A Schur complement for Rydberg atoms with blockade on an open chain of five sites

The bonds ⟨ij⟩ are 1–2, 2–3, 3–4, 4–5. Each atom is 0 or 1 (excited, at energy δ), and bonded atoms are never both excited. Each allowed flip has amplitude −g. Enclose the lowest eigenvalue E₀ for
  (a) g = 2; δ = −3
  (b) g = 1; δ = −3

Bounds, including intermediate ones, are rounded outwards (lower ones down, upper ones up). Percentages come from the rounded numbers as printed.

(a) No off-diagonal element is positive, so by Perron–Frobenius some ground state is nonnegative and has every symmetry. Up to the site permutation (1 5)(2 4), the amplitudes (with their weights) are ψ₁ on 00000 (1), ψ₂ on 10000 (2), ψ₃ on 01000 (2), ψ₄ on 00100 (1), ψ₅ on 10100 (2), ψ₆ on 10010 (2), ψ₇ on 10001 (1), ψ₈ on 01010 (1), ψ₉ on 10101 (1). The weight w counts the configurations that share an amplitude. H is symmetric for the squared norm Σ wψ², and ⟨H⟩ = Σ wψ(Hψ)/Σ wψ². On the amplitudes, H acts as
  (Hψ)₁ = −4ψ₂ − 4ψ₃ − 2ψ₄
  (Hψ)₂ = −2ψ₁ − 3ψ₂ − 2ψ₅ − 2ψ₆ − 2ψ₇
  (Hψ)₃ = −2ψ₁ − 3ψ₃ − 2ψ₆ − 2ψ₈
  (Hψ)₄ = −2ψ₁ − 3ψ₄ − 4ψ₅
  (Hψ)₅ = −2ψ₂ − 2ψ₄ − 6ψ₅ − 2ψ₉
  (Hψ)₆ = −2ψ₂ − 2ψ₃ − 6ψ₆
  (Hψ)₇ = −4ψ₂ − 6ψ₇ − 2ψ₉
  (Hψ)₈ = −4ψ₃ − 6ψ₈
  (Hψ)₉ = −4ψ₅ − 2ψ₇ − 9ψ₉

Single out ψ₉, which has the lowest diagonal entry. Call its index a, and write Hₐₖ for the coefficient of ψₖ in (Hψ)ₐ. The block Q of the other amplitudes has no positive off-diagonal element. So for any positive vector u, it exceeds the diagonal matrix of the ratios dₖ = (Qu)ₖ/uₖ by a sum of squares. Eliminating those amplitudes then proves H ≥ E, if E is below every dₖ and Σₖ HₐₖHₖₐ/(dₖ − E) ≤ Hₐₐ − E. With u = (1, …, 1) the ratios are −10, −11, −9, −9, −10, −10, −10, −10, and E = −13.08 passes:
  8/(−10 + 13.08) + 4/(−10 + 13.08) ≤ 3.8962 ≤ −9 + 13.08 = 4.08.

With u = (3, 4, 2, 4, 6, 2, 6, 2) the ratios are −32/3, −23/2, −10, −21/2, −26/3, −12, −26/3, −10, and E = −12.31 passes:
  8/(−26/3 + 12.31) + 4/(−26/3 + 12.31) ≤ 3.2937 ≤ −9 + 12.31 = 3.31.

For an upper bound, ψ = (4, 7, 2, 6, 12, 3, 12, 1, 23) has Hψ = (−48, −83, −22, −74, −144, −36, −146, −14, −279) and ⟨H⟩ = (−192 − 1162 − 88 − 444 − 3456 − 216 − 1752 − 14 − 6417)/(16 + 98 + 8 + 36 + 288 + 18 + 144 + 1 + 529) ≤ −12.0746. Second-order perturbation theory, Hₐₐ − Σₖ HₐₖHₖₐ/(Hₖₖ − Hₐₐ), gives −9 − 8/3 − 4/3 = −13, provably too low.

Hence −12.31 ≤ E₀ ≤ −12.0746, a gap of 7.7% of the trial energy's depth below the best unsymmetrized configuration (at −9). Numerically (uncertified) E₀ ≈ −12.0776, so the lower bound has 99% of the slack.

(b) Now
  (Hψ)₁ = −2ψ₂ − 2ψ₃ − ψ₄
  (Hψ)₂ = −ψ₁ − 3ψ₂ − ψ₅ − ψ₆ − ψ₇
  (Hψ)₃ = −ψ₁ − 3ψ₃ − ψ₆ − ψ₈
  (Hψ)₄ = −ψ₁ − 3ψ₄ − 2ψ₅
  (Hψ)₅ = −ψ₂ − ψ₄ − 6ψ₅ − ψ₉
  (Hψ)₆ = −ψ₂ − ψ₃ − 6ψ₆
  (Hψ)₇ = −2ψ₂ − 6ψ₇ − ψ₉
  (Hψ)₈ = −2ψ₃ − 6ψ₈
  (Hψ)₉ = −2ψ₅ − ψ₇ − 9ψ₉

Single out ψ₉. With u = (1, …, 1) the ratios are −5, −7, −6, −6, −8, −8, −8, −8, and E = −10.31 passes:
  2/(−8 + 10.31) + 1/(−8 + 10.31) ≤ 1.2988 ≤ −9 + 10.31 = 1.31.

With u = (1, 1, 1, 1, 2, 1, 2, 1) the ratios are −5, −9, −6, −8, −7, −8, −7, −8, and E = −10 passes:
  2/(−7 + 10) + 1/(−7 + 10) ≤ 1.0000 ≤ −9 + 10 = 1.

For an upper bound, ψ = (1, 3, 0, 3, 9, 1, 9, 0, 29) has Hψ = (−9, −29, −2, −28, −89, −9, −89, 0, −288) and ⟨H⟩ = (−9 − 174 − 84 − 1602 − 18 − 801 − 8352)/(1 + 18 + 9 + 162 + 2 + 81 + 841) = −5520/557 ≤ −9.9102. Second-order perturbation theory gives −9 − 2/3 − 1/3 = −10, within the bounds.

Hence −10 ≤ E₀ ≤ −9.9102, a gap of 9.9% of the trial energy's depth below the best unsymmetrized configuration (at −9). Numerically E₀ ≈ −9.9125, so the lower bound has 97% of the slack.